Bottom of the lowest band, from local energies, in a face-centred orthorhombic lattice with space group Fmmm

A particle in the infinite continuum has H = −∇² + V, where

V = −4 C₁
C₁ = cos x cos y cos z

The coordinates are the phases bᵢ·r of the conventional cell's reciprocal basis, so ∇² = ∂x² + 1.5∂y² + 2∂z², with energies in units of ħ²b₁²/2m. Reciprocal vectors G = (h, j, l) have integer entries that are all even or all odd, and |G|² = h² + 1.5j² + 2l². Bound the least energy E₀, which is measured from V's mean.

Bounds are rounded outwards (lower ones down, upper ones up). Percentages come from the printed numbers.

Term by term, V ≥ v = −(4×1) = −4. To improve on E₀ ≥ −4, write H = (∇ + ∇S)†·(∇ + ∇S) + ε, with S real and periodic. Here ε = V + ∇²S − |∇S|² is the local energy of exp(−S). The first term is nonnegative and annihilates exp(−S), so min ε ≤ E₀ ≤ max ε (Barta).

Build S from C₁. Each symmetrized wave C below has −∇²C = tC, so its coefficient in ∇Cᵢ·∇Cⱼ is that in CᵢCⱼ times (tᵢ + tⱼ − t)/2.

wave | t | size at most
C₁ | 4.5 | 1
C₂ = cos 2x | 4 | 1
C₃ = cos 2y | 6 | 1
C₄ = cos 2z | 8 | 1
C₅ = cos 2x cos 2y | 10 | 1
C₆ = cos 2x cos 2z | 12 | 1
C₇ = cos 2y cos 2z | 14 | 1
C₈ = cos 2x cos 2y cos 2z | 18 | 1

C₁² = 1/8 + (1/8) C₂ + (1/8) C₃ + (1/8) C₄ + (1/8) C₅ + (1/8) C₆ + (1/8) C₇ + (1/8) C₈, so |∇C₁|² = 9/16 + (5/16) C₂ + (3/16) C₃ + (1/16) C₄ − (1/16) C₅ − (3/16) C₆ − (5/16) C₇ − (9/16) C₈

For S = s₁C₁, ε has mean −0.5625 s₁², and its terms include C₁ times −4 − 4.5 s₁.

The coefficient −8/9 would make ∇²S cancel V. Tuned for a term-by-term estimate, S = −0.88 C₁ gives
ε = −0.4356 − 0.04 C₁ − 0.242 C₂ − 0.1452 C₃ − 0.0484 C₄ + 0.0484 C₅ + 0.1452 C₆ + 0.242 C₇ + 0.4356 C₈.
The waves add up to at most 1.3468 in size, so E₀ ≥ −1.783.

Tuned for the true minimum, S = −0.69 C₁ gives
ε = −0.26780625 − 0.895 C₁ − 0.14878125 C₂ − 0.08926875 C₃ − 0.02975625 C₄ + 0.02975625 C₅ + 0.08926875 C₆ + 0.14878125 C₇ + 0.26780625 C₈.
Subdivision proves −1.163 ≤ ε ≤ 0.90 everywhere.

Since min ε is concave in S, it can be maximized numerically, and then proved by subdivision. The listed waves join S in order of their terms' sizes in the last ε above. The shortfall is measured from the upper end of −0.46342 ≤ E₀ ≤ −0.46341, which Ritz's method and a Schur complement give in 771 fully symmetric functions (the ground state is positive, so it has that symmetry).

waves in S | rounded coefficient of C₁ | E₀ ≥ | relative shortfall | time
C₁ | −0.69 | −1.163 | 151% | 40 ms
+ C₂, C₈ | −0.82 | −0.751 | 62% | 0.2 s
+ C₃, C₆, C₇ | −0.85 | −0.611 | 32% | 0.5 s
+ C₄, C₅ | −0.85 | −0.590 | 27% | 2.6 s
+ 8 more from the previous row's ε | −0.89 | −0.488 | 5.3% | 0.7 s
+ 16 more from the previous row's ε | −0.89 | −0.4677 | 0.93% | 0.9 s

Add one wave to C₁ and optimize again, for six of the seven others. C₂ with a rounded coefficient of −0.047 gives E₀ ≥ −0.982 (removing 26% of the shortfall), C₃ with −0.016 gives −1.073 (13%), C₄ with 0.013 gives −1.063 (14%), C₆ with 0.0089 gives −1.071 (13%), C₇ with 0.018 gives −0.969 (28%) and C₈ with 0.030 gives −0.831 (47%).

Second-order perturbation theory gives −4²×(1/8)/4.5 ≈ −0.4444, which is provably too high, by about 4.1% of |E₀|.